Forces and potentials from energy bounds for ¹A′ and ³A′ in BHeH⁶⁺ (isosceles triangle with apex angle 120°, R = 1 bohr)

Two electrons move in the continuum around fixed nuclei: B and He are each a distance R from H, at an angle of 120°, where R = 1. In atomic units Ĥ = h₁ + h₂ + 1/r₁₂, with h = −∇²/2 − 5/r_B − 1/r_H − 2/r_He. Energies omit the nuclear repulsion, 2/1 + 5/1 + 10/1.732 ≈ 12.774. The point group is Cs, with B at (0.54, 0, 0), H at (−0.37, −0.40, 0) and He at (−1.18, 0.20, 0). In each of the sectors ¹A′ (totally symmetric) and ³A′, the levels are E₀ ≤ E₁ ≤ …, with each multiplet counted once. What does an enclosure of E₀ prove about the exact state?

Bounds are rounded outwards (lower ones and ρ down, upper ones up), and the factor 2λ + 2c − s is rounded up. Relative widths come from the printed numbers.

Certified lower bounds on the levels of h include −14.667 (1a′), −6.663 (2a′), −5.261 (3a′) and −4.770 (4a′). Their sums bound the levels of Ĥ, as the repulsion is positive. Bazley's projection, 1/r₁₂ ≥ (Q r₁₂ Q)⁻¹ with Q spanned by the pairs of 26 orbitals, restores part of it:

sector | some low configurations without repulsion | Bazley's E₀ ≥ | Bazley's E₁ ≥
¹A′ | (1a′)² −29.334, 1a′ 2a′ −21.330, 1a′ 3a′ −19.928 | −26.660 | −20.403
³A′ | 1a′ 2a′ −21.330, 1a′ 3a′ −19.928, 1a′ 4a′ −19.437 | −20.467 | −18.958

A normalized ψ of K correlated Gaussians has λ = ⟨Ĥ⟩ and r = (Ĥ − λ)ψ. Even with half its kinetic energy, h is certified to stay above −30. So with T the electrons' kinetic energy and any s > 0, Ĥ + c ≥ (T + s)/2 for c = 60 + s/2. Given ρ ≤ E₁ and μ ≥ ⟨r|(Ĥ + c)⁻¹|r⟩, the weighted Temple inequality bounds λ − E₀ by ε = μ(ρ + c)/(ρ − λ). Where Bazley's bound on E₀ is closer, ε is the distance to that. The part χ of ψ orthogonal to the exact state lies above ρ and has ⟨χ|Ĥ − E₀|χ⟩ ≤ ε, so ‖χ‖² ≤ b = ε/(ρ − λ) and ⟨χ|T|χ⟩ ≤ τ = 2ε + (2λ + 2c − s)b. By hydrogen's inequality ⟨χ|1/r|χ⟩ ≤ ‖χ‖‖∇χ‖, its 1/r₁₂ is at most √(bτ), and its Σ1/r over both electrons twice that. For an operator A ≥ 0, √⟨A⟩ obeys the triangle inequality, so the exact mean lies between the two values (√⟨ψ|A|ψ⟩ ± √⟨χ|A|χ⟩)², once the larger is divided by 1 − b. Each step is rounded outwards, with μ covering the rounding of λ, and each ± has one more unit in its last digit for the rounding of the root before it.

¹A′ has ρ = −20.403, s = 20 and c = 70. Some smaller bases give:

K | λ | μ | ε | b | τ | √(T in ψ) ± √τ | exact T
16 | −26.3668 | 0.00636 | 0.0529 | 0.00888 | 0.704 | 4.685 ± 0.841 | [14, 31]
32 | −26.36932 | 0.000635 | 0.00528 | 0.000885 | 0.0701 | 4.685 ± 0.266 | [19.5, 24.6]
64 | −26.369562 | 5.26×10⁻⁵ | 0.000438 | 7.35×10⁻⁵ | 0.00583 | 4.6846 ± 0.0765 | [21.2, 22.7]

At K = 128 (14 s), λ = −26.3695801 and μ = 5.60×10⁻⁶. Rounding up, ε = 0.0000466, b = 0.0000466/5.9665801 = 7.82×10⁻⁶, τ = 2·0.0000466 + 67.27·7.82×10⁻⁶ = 0.000620 and √(bτ) = 6.97×10⁻⁵.

A | mean in ψ | its root ± √(bound in χ) | exact mean | relative width
T | 21.94541 | 4.6846 ± 0.0250 | [21.71, 22.19] | 2.2%
1/r₁₂ | 2.804512 | 1.67467 ± 0.00836 | [2.776, 2.833] | 2.0%
Σ1/r_B | 9.34927 | 3.0577 ± 0.0120 | [9.27, 9.43] | 1.7%
Σ1/r_H | 2.03944 | 1.4281 ± 0.0120 | [2.005, 2.074] | 3.4%
Σ1/r_He | 1.16686 | 1.0802 ± 0.0120 | [1.141, 1.193] | 4.5%

³A′ has ρ = −18.958, s = 20 and c = 70. Some smaller bases give:

K | λ | μ | ε | b | τ | √(T in ψ) ± √τ | exact T
32 | −20.451 | 0.00796 | 0.016 | 0.0108 | 0.887 | 3.885 ± 0.943 | [8, 24]
64 | −20.4545 | 0.000898 | 0.0125 | 0.00836 | 0.687 | 3.885 ± 0.830 | [9, 23]
128 | −20.45492 | 0.000101 | 0.00345 | 0.00231 | 0.190 | 3.885 ± 0.437 | [11.8, 18.8]

At K = 256 (44 s), λ = −20.454966 and μ = 1.69×10⁻⁵. Rounding up, ε = 0.000577, b = 0.000577/1.496966 = 0.000386, τ = 2·0.000577 + 79.10·0.000386 = 0.0317 and √(bτ) = 0.00350.

A | mean in ψ | its root ± √(bound in χ) | exact mean | relative width
T | 15.0949 | 3.885 ± 0.180 | [13.7, 16.6] | 19%
1/r₁₂ | 0.82017 | 0.9056 ± 0.0593 | [0.71, 0.94] | 28%
Σ1/r_B | 5.89133 | 2.4272 ± 0.0838 | [5.49, 6.31] | 14%
Σ1/r_H | 2.54448 | 1.5951 ± 0.0838 | [2.28, 2.82] | 21%
Σ1/r_He | 2.18445 | 1.4780 ± 0.0838 | [1.94, 2.45] | 23%

The total energy E is E₀ ∈ [λ − ε, λ] plus the centres' own [12.7735, 12.7736]. The virial theorem gives the force on a uniform stretch, −R dE/dR = E + ⟨T⟩:

state | E | E + ⟨T⟩ | dE/dR | the frame tends to
¹A′ | [−13.5962, −13.5959] | [8.1138, 8.5941] | [−8.60, −8.11] | expand
³A′ | [−7.6821, −7.6813] | [6.0179, 8.9187] | [−9.0, −6.0] | expand

The exact means are ordered as follows.
T: ³A′ < ¹A′
1/r₁₂: ³A′ < ¹A′
Σ1/r_B: ³A′ < ¹A′
Σ1/r_H: ¹A′ < ³A′
Σ1/r_He: ¹A′ < ³A′